Lowest level of an undecomino with repulsive and attractive walls

A B C · ·
D E F · ·
G H I J K

In the union of these 11 unit squares, a particle has the energy ∫|∇ψ|² + ∮αψ², so that ∂ψ/∂n + αψ = 0 on the boundary. Here α = −1 along the bottom of GHIJK; and α = 3 on every other wall. Bound the lowest eigenvalue λ, in the continuum, and decide its sign. How does λ respond to a change of one wall?

Bounds are rounded outwards (lower ones down, upper ones up). Gaps come from the printed numbers.

A constant ψ gives λ ≤ (3×11 − 1×5)/11 = 28/11. Along a straight run of squares, the energy per unit probability is at least the lowest level of an interval with the same length and end coefficients.

direction | runs | length | α at the ends | level ≥
along x | ABC, DEF | 3 | 3, 3 | 0.7411
along x | GHIJK | 5 | 3, 3 | 0.3081
along y | ADG, BEH, CFI | 3 | −1, 3 | −0.9950
along y | J, K | 1 | −1, 3 | −0.6094

No square's two runs are cheaper than G's, so slicing gives λ ≥ −0.6869.

From above, try a piecewise bilinear ψ with these corner values:

 0  0  0  0  ·  ·
 1  2  2  0  ·  ·
 2  6  7  4  2  1
 4 15 20 18 11  3

Summed over A to K, ∫|∇ψ|² = (16 + 24 + 16 + 84 + 124 + 160 + 568 + 796 + 1132 + 940 + 352)/6 = 702 and ∫ψ² = (28 + 48 + 16 + 312 + 712 + 460 + 1912 + 5578 + 5968 + 3220 + 814)/36 = 1589/3. The integral of ψ² is 3116/3 where α = −1 and 100/3 where α = 3. So λ ≤ −710/1589 ≤ −0.4468.

Hersch's method gives each shared edge its own number p, and adds p∫ψ² over that edge to the energy on one side and −p∫ψ² on the other, which changes nothing in total. Each square then separates into intervals with these Robin coefficients at their ends (α at walls), and λ is at least the lowest square's level. The table gives each interval's two coefficients and its ground state, with rounded constants and coordinates measured within the square, and adds up the exact levels, each rounded down.

square | x ends: ground state | y ends: ground state | level ≥
A | (3, −0.519): sin(0.706x + 0.23) | (−1.16, 3): sinh(1.02(1−y) + 0.35) | 0.4978 − 1.0416 = −0.5438
B | (0.519, 0.309): cos(0.875x − 0.54) | (−1.253, 3): sinh(1.14(1−y) + 0.40) | 0.7654 − 1.3090 = −0.5436
C | (−0.309, 3): sin(0.950(1−x) + 0.31) | (−1.299, 3): sinh(1.20(1−y) + 0.42) | 0.9018 − 1.4458 = −0.5440
D | (3, −0.533): sin(0.685x + 0.22) | (−1.026, 1.16): sinh(1.01(1−y) + 1.3) | 0.4693 − 1.0137 = −0.5444
E | (0.533, 0.028): cos(0.695x − 0.65) | (−1.042, 1.253): sinh(1.01(1−y) + 1.1) | 0.4826 − 1.0270 = −0.5444
F | (−0.028, 3): sin(1.17(1−x) + 0.37) | (−1.381, 1.299): cosh(1.39(1−y) + 1.7) | 1.3781 − 1.9228 = −0.5447
G | (3, −0.543): sin(0.670x + 0.22) | (−1, 1.026): sinh(0.996(1−y) + 2.1) | 0.4488 − 0.9920 = −0.5432
H | (0.543, −0.013): cos(0.665x − 0.68) | (−1, 1.042): sinh(0.993(1−y) + 1.9) | 0.4423 − 0.9871 = −0.5448
I | (0.013, 0.377): cos(0.590x − 0.022) | (−1, 1.381): sinh(0.945(1−y) + 0.84) | 0.3485 − 0.8929 = −0.5444
J | (−0.377, 0.721): sin(0.254(1−x) + 0.34) | (−1, 3): sinh(0.781(1−y) + 0.27) | 0.0647 − 0.6094 = −0.5447
K | (−0.721, 3): sin(0.257(1−x) + 0.085) | (−1, 3): sinh(0.781(1−y) + 0.27) | 0.0657 − 0.6094 = −0.5437

Hence λ ≥ −0.5448, set by H. Subdividing tightens this. Each row below uses the optimal p on its grid for the lower bound, and Rayleigh–Ritz with piecewise biquadratic functions for the upper one. The best trial state's kinetic energy is 1.50. Graded parts grow as 1:3:5:… from both ends.

parts per side | numbers p | functions | lower | upper | gap/kinetic energy | time
1 | 14 | 61 | −0.5444 | −0.5348 | 0.64% | 6 ms
2 equal | 72 | 209 | −0.5401 | −0.5369 | 0.21% | 20 ms
4 graded | 320 | 769 | −0.53812 | −0.53722 | 0.060% | 40 ms
8 graded | 1344 | 2945 | −0.53751 | −0.53727 | 0.016% | 90 ms
16 graded | 5504 | 11521 | −0.537336 | −0.537275 | 0.0041% | 0.5 s

The attraction pulls λ below zero, which the bilinear trial state is the first to prove.

With a single wall changed, the same two methods give these enclosures of λ, for each of the six walls.

wall | α | lower | upper
bottom of GHIJK | −1 → 0 | 0.8559 | 0.8562
right of K | 3 → 0 | −0.6469 | −0.6467
top of JK | 3 → 0 | −0.7890 | −0.7882
top of ABC | 3 → 0 | −0.5442 | −0.5440
right of CF | 3 → 0 | −0.5940 | −0.5937
left of ADG | 3 → 0 | −0.8545 | −0.8544